Three proposed lower bounds for one electron and charges 3/2 and 3/2 at R = 2.2

In atomic units and in the continuum, h = −∇²/2 − 3/(2r₁) − 3/(2r₂), with the centres fixed 2.2 apart. E is its lowest level.
Test these claims.
(a) Give the centres 3/4 and 1/4 of the kinetic energy: E ≥ −(9/8)/(3/4) − (9/8)/(1/4).
(b) Each centre binds the electron by at most its own 1s energy, so E ≥ −9/8 − 9/8.
(c) exp(−3r₁/2 − 3r₂/2) has the local energy −9/4 − (9/4)·cos θ, with θ the angle at the electron. Where r₁ = r₂ = 2.2, θ = 60°, and the electron is mostly closer, so E ≥ −9/4 − 9/8.

Final and intermediate bounds are rounded outwards (lower ones down, upper ones up), with their coefficients and those of P rounded in the safe direction. Gaps come from the printed bounds.

1. A bound that holds. Put ξ = (r₁ + r₂)/2.2, η = (r₂ − r₁)/2.2, x = η² and ψ = (ξ + c)^σ·e^(−pξ)P(x), with σ = 6.6/(2p) − 1. Then hψ/ψ + 2p²/2.2² = (GP/P − f)/(2r₁r₂), where y = 1/(ξ + c),
f = σ[2pc + σ + 1 − 2(p(c² − 1) + cσ)y + (σ − 1)(c² − 1)y²] and GP = (1 − x)(p²P − 2P′ − 4xP″) + 4xP′.
By Barta's inequality, P > 0 and GP ≥ P·max f prove that h is at least −2p²/R², with R the distance between the centres. P comes from the power series, and a polynomial is nonnegative on [0, 1] if its coefficients' running sums are.
At p = 2.2, σ = 6.6/4.4 − 1 = 0.5, and c = 0.9 gives f ≤ 2.73 − 0.032y + 0.048y² ≤ 2.73 for 0 < y ≤ 1/1.9.
P = 1 + 1.05x + 0.3x² has GP − 2.73P = 0.01 + 0.0755x + 1.551x² − 1.452x³, with running sums 0.01, 0.0855, 1.6365, 0.1845.
So E ≥ −2·2.2²/2.2² = −2.

2. A trial state. Take e^(−2ξ)Y with Y = 1 + 1.2η². The volume element is (ξ² − η²)dξ dη. So for charges Z₁ and Z₂ and a decay rate w in ξ, ⟨h⟩ = 2⟨w²(ξ² − 1) + (1 − η²)Y′²/Y² − R(Z₁ + Z₂)ξ − R(Z₁ − Z₂)η⟩/(R²⟨ξ² − η²⟩), with separate averages over ξ and η. The weight e^(−4ξ) on ξ > 1 gives ⟨ξ⟩ = 5/4 and ⟨ξ²⟩ = 13/8. Also
Y² = 1 + 2.4η² + 1.44η⁴ and (1 − η²)Y′² = 5.76η² − 5.76η⁴.
The weight Y² has mean 2.088 on |η| < 1, and gives ⟨η²⟩ = 2675/5481 and ⟨(1 − η²)Y′²/Y²⟩ = 32/87. So
⟨h⟩ ≈ 2(2²·0.625 + 0.367816 − 6.6·1.25)/(2.2²(1.625 − 0.488050)), and ⟨h⟩ ≤ −1.9561.

3. The claims.
(a) comes to −6, and is sound. The best share for the first is 1/2, which gives −9/2.
(b) comes to −2.25. That's true, as E ≥ −2, but the argument fails. Each 1s energy uses the whole kinetic energy, and h has it only once.
(c) comes to −3.375. That's true, as E ≥ −2, but the argument fails. Barta's bound needs the least local energy anywhere, however unlikely the place. On the axis beyond either centre θ = 0, which gives −9/2.

Result: −2 ≤ E ≤ −1.9561. Relative to the trial state's total binding, 1.9561, the gaps are 2.2% (local energy) and 207% (claim (a)).